A sum of squares for free fermions on an open chain of five sites

The c are fermion operators, and n = c†c. There are N particles. Enclose the lowest eigenvalue E₀ of
  (a) H = 2n₃ − (c†₁c₂ + 2c†₂c₃ + 2c†₃c₄ + c†₄c₅ + h.c.); N = 3
  (b) H = −n₂ + 3n₃ − n₄ − (c†₁c₂ + c†₂c₃ + c†₃c₄ + c†₄c₅ + h.c.); N = 3

Bounds are rounded outwards (lower ones down, upper ones up). Unless stated otherwise, percentages come from the rounded numbers as printed.

(a) The aim is to write the energy as a constant plus squares A†A, whose means cannot be negative. H is unchanged by complex conjugation and the site permutation (1 5)(2 4). Average the ground state over the group that these generate, and write ≃ between operators that then have equal means. Then H ≃ 2n₃ − 4c†₁c₂ − 8c†₂c₃. Take
  A₁ = 4c₁ − 9c₂ + 11c₃ − 2c₄ − c₅
    A₁†A₁ = 16n₁ + 81n₂ + 121n₃ + 4n₄ + n₅ − (36c†₁c₂ − 44c†₁c₃ + 8c†₁c₄ + 4c†₁c₅ + 99c†₂c₃ − 18c†₂c₄ − 9c†₂c₅ + 22c†₃c₄ + 11c†₃c₅ − 2c†₄c₅ + h.c.) ≃ 17n₁ + 85n₂ + 121n₃ − 68c†₁c₂ + 66c†₁c₃ + 2c†₁c₄ − 8c†₁c₅ − 242c†₂c₃ + 36c†₂c₄
  A₂ = 6c†₁ + 10c†₂ + 6c†₃ + 2c†₄ − c†₅
    A₂†A₂ = 177 − 36n₁ − 100n₂ − 36n₃ − 4n₄ − n₅ − (60c†₁c₂ + 36c†₁c₃ + 12c†₁c₄ − 6c†₁c₅ + 60c†₂c₃ + 20c†₂c₄ − 10c†₂c₅ + 12c†₃c₄ − 6c†₃c₅ − 2c†₄c₅ + h.c.) ≃ 177 − 37n₁ − 104n₂ − 36n₃ − 116c†₁c₂ − 60c†₁c₃ − 4c†₁c₄ + 12c†₁c₅ − 144c†₂c₃ − 40c†₂c₄
  (Σn − 3) ≃ −3 + 2n₁ + 2n₂ + n₃, whose mean is 0
Let W = A₁†A₁ + A₂†A₂ + 10(Σn − 3), and compare it with the energy term by term:
operator | coefficient in W | in 48H
c†₁c₂ | −68 − 116 = −184 | −192
c†₂c₃ | −242 − 144 = −386 | −384
n₃ | 121 − 36 + 10 = 95 | 96
n₁ | 17 − 37 + 10·2 = 0 | 0
c†₁c₃ | 66 − 60 = 6 | 0
c†₁c₄ | 2 − 4 = −2 | 0
c†₁c₅ | −8 + 12 = 4 | 0
n₂ | 85 − 104 + 10·2 = 1 | 0
c†₂c₄ | 36 − 40 = −4 | 0
1 | 177 + 10·(−3) = 147 | 0
So 48H ≃ W − 147 − n₂ + n₃ − 8c†₁c₂ − 6c†₁c₃ + 2c†₁c₄ − 4c†₁c₅ + 2c†₂c₃ + 4c†₂c₄. As ⟨W⟩ ≥ 0 and products of n's have means in [0, 1] and the other terms in [−½, ½], E₀ ≥ (−147 − 1 − 4 − 3 − 1 − 2 − 1 − 2)/48 = −161/48 ≥ −3.3542.

For an upper bound, take the state (unnormalized; a ket lists its sites' occupations, and its own creation operators stand in the order of those sites):
  |11100⟩ + 3|11010⟩ + 3|11001⟩ + 2|10110⟩ + 3|10101⟩ + 3|10011⟩ + |01110⟩ + 2|01101⟩ + 3|01011⟩ + |00111⟩ on sites 1, 2, 3, 4 and 5, with ⟨c†₁c₂⟩ = ⟨c†₄c₅⟩ = 17/56, ⟨c†₂c₃⟩ = ⟨c†₃c₄⟩ = 9/28, ⟨n₃⟩ = 5/14
This gives −4·(17/56) − 8·(9/28) = −53/14 from the hopping and 2·(5/14) = 5/7 from the site terms. So ⟨H⟩ = −43/14 ≤ −3.0714.

Hence −3.3542 ≤ E₀ ≤ −3.0714, a gap of 7.5% of the energy that the trial state gains by hopping (3.786). Numerically (uncertified) E₀ ≈ −3.0839, so the lower bound has 96% of the slack. Of the unrounded lower bound's slack in the ground state, in shares rounded to add up, the squares in turn hold 8%, 3%, and the leftover terms 89%.

(b) Average as before. Then H ≃ −2n₂ + 3n₃ − 4c†₁c₂ − 4c†₂c₃. Take
  A₁ = c₁ − 2c₂ + 6c₃ − c₄
    A₁†A₁ = n₁ + 4n₂ + 36n₃ + n₄ − (2c†₁c₂ − 6c†₁c₃ + c†₁c₄ + 12c†₂c₃ − 2c†₂c₄ + 6c†₃c₄ + h.c.) ≃ n₁ + 5n₂ + 36n₃ − 4c†₁c₂ + 12c†₁c₃ − 2c†₁c₄ − 36c†₂c₃ + 4c†₂c₄
  A₂ = 2c†₃ + 9c†₄ + 5c†₅
    A₂†A₂ = 110 − 4n₃ − 81n₄ − 25n₅ − (18c†₃c₄ + 10c†₃c₅ + 45c†₄c₅ + h.c.) ≃ 110 − 25n₁ − 81n₂ − 4n₃ − 90c†₁c₂ − 20c†₁c₃ − 36c†₂c₃
  (Σn − 3) ≃ −3 + 2n₁ + 2n₂ + n₃, whose mean is 0
Let W = 5A₁†A₁ + 3A₂†A₂ + 37(Σn − 3):
operator | in W | in 72H
c†₁c₂ | 5·(−4) + 3·(−90) = −290 | −288
c†₂c₃ | 5·(−36) + 3·(−36) = −288 | −288
n₂ | 5·5 + 3·(−81) + 37·2 = −144 | −144
n₃ | 5·36 + 3·(−4) + 37 = 205 | 216
n₁ | 5 + 3·(−25) + 37·2 = 4 | 0
c†₁c₃ | 5·12 + 3·(−20) = 0 | 0
c†₁c₄ | 5·(−2) = −10 | 0
c†₂c₄ | 5·4 = 20 | 0
1 | 3·110 + 37·(−3) = 219 | 0
So 72H ≃ W − 219 − 4n₁ + 11n₃ + 2c†₁c₂ + 10c†₁c₄ − 20c†₂c₄. Thus E₀ ≥ (−219 − 4 − 1 − 5 − 10)/72 = −239/72 ≥ −3.3195.

For an upper bound, take the state:
  |11100⟩ + 6|11010⟩ + 4|11001⟩ + 2|10110⟩ + 2|10101⟩ + 4|10011⟩ + |01110⟩ + 2|01101⟩ + 6|01011⟩ + |00111⟩ on sites 1, 2, 3, 4 and 5, with ⟨c†₁c₂⟩ = ⟨c†₄c₅⟩ = 30/119, ⟨c†₂c₃⟩ = ⟨c†₃c₄⟩ = 26/119, ⟨n₂⟩ = ⟨n₄⟩ = 94/119, ⟨n₃⟩ = 15/119
This gives −4·(30/119) − 4·(26/119) = −32/17 from the hopping and −2·(94/119) + 3·(15/119) = −143/119 from the site terms. So ⟨H⟩ = −367/119 ≤ −3.0840.

Hence −3.3195 ≤ E₀ ≤ −3.0840, a gap of 13% of the energy that the trial state gains by hopping (1.882). Numerically E₀ ≈ −3.0954, so the lower bound has 95% of the slack. The squares hold 2%, 3%, and the leftover terms 95%.